Is there a gap in a qubit chain with the move 001 ↔ 010?

Each site of an infinite chain has the states |0⟩, |1⟩, and H = Σhᵢ, where hᵢ acts on 3 consecutive sites as 2P₁ + P₂, with orthogonal projectors on
P₁: |001⟩ − |010⟩
P₂: the span of |100⟩, |101⟩, |110⟩
Bound Δ, the infimum of the positive spectrum over all finite defects and domain walls between zero-energy states.

All bounds are rounded outwards (lower ones down, upper ones up). The percentage width comes from the printed bounds, as does the percentage after “at least”, which is rounded down.

The moves conserve the count N(1). Up to period 3, the repeating patterns on which no term acts are 0 and 1.

Upper bounds. H maps a finite defect in such patterns only to other shapes and positions of it, and any positive level among these is at least Δ (z is the Bloch phase per step, tried at ±1). A search of hundreds of defects for low levels gave these examples:
- …111 00 111… and …111 010 111… form a closed class, which stays in place. On it H = [[3,−1], [−1,4]]. Here the lowest level is (7 − √5)/2 ≤ 2.382.
- …111 000… cannot move. On it H = 2.
- …000 1 000… only hops, in steps of 1. On it H = 3 − z − z⁻¹. At z = 1 this is 1.
- …000 111… reaches more than 1000 shapes. Keeping 3, 10, 40, 200, 1000 of them, always adding the narrowest neighbour (widths up to 3, 5, 7, 10, 12), and minimizing ⟨H²⟩/⟨H⟩, which ignores zero modes, gives Δ ≤ 0.585, 0.5304, 0.528006, 0.527947, 0.527946.

On 4 sites, h₁+h₂ splits the strings on which it acts into connected classes:
0001 0010 0100: [[1,−1,0], [−1,2,−1], [0,−1,2]], characteristic polynomial x³ − 5x² + 6x − 1, eigenvalues 0.198, 1.55, 3.25
0011 0101: [[1,−1], [−1,2]], characteristic polynomial x² − 3x + 1, eigenvalues (3 − √5)/2, (3 + √5)/2
0110 (and 3 more with this spectrum): 1
1001 1010: [[2,−1], [−1,2]], eigenvalues 1, 3
1100 (and 1 more with this spectrum): 2

On 5 sites, h₁+h₂+h₃ has these classes:
00001 00010 00100 01000: [[1,−1,0,0], [−1,2,−1,0], [0,−1,3,−1], [0,0,−1,2]], characteristic polynomial x⁴ − 8x³ + 20x² − 17x + 3, eigenvalues 0.236, 1.31, 2.40, 4.06
00011 00101 00110 01001 01010: [[1,−1,0,0,0], [−1,3,0,−1,0], [0,0,2,0,−1], [0,−1,0,3,−1], [0,0,−1,−1,3]], characteristic polynomial x⁵ − 12x⁴ + 52x³ − 99x² + 80x − 21, eigenvalues 0.498, 1.18, 2.21, 3.52, …
00111 01011: [[1,−1], [−1,2]], characteristic polynomial x² − 3x + 1, eigenvalues (3 − √5)/2, (3 + √5)/2
01100 (and 6 more with this spectrum): 2
01110 (and 3 more with this spectrum): 1
10001 10010 10100: [[2,−1,0], [−1,3,−1], [0,−1,3]], characteristic polynomial x³ − 8x² + 19x − 13, eigenvalues 1.20, 2.55, 4.25
10011 10101: [[2,−1], [−1,3]], characteristic polynomial x² − 5x + 5, eigenvalues (5 − √5)/2, (5 + √5)/2
11001 11010: [[3,−1], [−1,3]], eigenvalues 2, 4

A short certificate, checked exactly, is M = 0.72{h₁,h₂} + 0.28{h₂,h₃} + {h₁,h₃} + ΣᵢΣ_P aᵢ(P) g(P) Pᵢ ≥ 0, where h = Σg(P) P:
projector | g | a₁, a₂, a₃ | g − Σa
P₁ | 2 | 0.75, 0.7, 0.28 | 0.27
P₂ | 1 | 0.01, 0.7, 0.02 | 0.27
The anticommutators have total weight 1 at each distance up to 2, as in H², and farther terms commute and have products ≥ 0. So the translates of M add up to at most H² − 0.27H, and Δ ≥ 0.27.

Lower bounds. Let εₘ be the least nonzero level of m consecutive terms with open ends. Terms more than 2 apart commute, so their products are ≥ 0, and ‖h‖ ≤ 2. Squaring the block and adding its translates, as Knabe did, then gives Δ ≥ (mεₘ − 2² × 2)/(m − 2), which no length below makes positive. More flexibly, a semidefinite program makes Σᵢⱼhᵢhⱼ/(m − |i − j|) − γΣhᵢ/m + Y⊗1 − 1⊗Y ≥ 0 on the block, where Y acts on the excited states of m − 1 terms, within each class of strings that they connect. Over all translates Y cancels and only distant products are missing, so H² ≥ γH and Δ ≥ γ.
m | largest matrix | εₘ ≥ | in the class of | unknowns in Y | γ | seconds
3 | 5 | 0.2359 | 00001 | 18 | 0.466 | 0.05
4 | 9 | 0.2434 | 000001 | 51 | 0.5201 | 0.09
5 | 14 | 0.2448 | 0000001 | 142 | 0.5266 | 0.2
6 | 28 | 0.2450 | 00000001 | 422 | 0.52773 | 0.4
7 | 48 | 0.2451 | 000000001 | 1284 | 0.527913 | 1
8 | 90 | 0.2451 | 0000000001 | – | not run | 0.1
9 | 165 | 0.2451 | 00000000001 | – | not run | 0.2

What mattered at m = 7. Each version of that inequality is limited by a worst block state (uncertified), whose products at distance 0, 1, … add up to about the best γ, in units of its energy. With Y = 0 it has ≈0, ≈0, <1, 1, 8, 52, 39% of its energy on successive terms, whereas Y forces equal shares.
version | % of its energy in the leading parts of h | products by distance | γ
Y = 0 | P₁: 75, P₂: 25 | 1.7526, −2.0916, 0.4136, ≈0, ≈0, ≈0, ≈0 | 0.0746
no products beyond distance 2 | P₁: 59, P₂: 41 | 1.587, −1.475, 0.379 | 0.490
full | P₁: 61, P₂: 39 | 1.606, −1.497, 0.388, 0.025, 0.004, 0.001, 0.0001 | 0.527913

So 0.527913 ≤ Δ ≤ 0.527946, a width of 0.0063% of the upper bound. The level ε₉ ≤ 0.2452, with ≈0, ≈0, ≈0, <1, <1, 2, 9, 49, 40% of its energy on successive terms, lies at least 53% below Δ: the ends put it inside the bulk gap.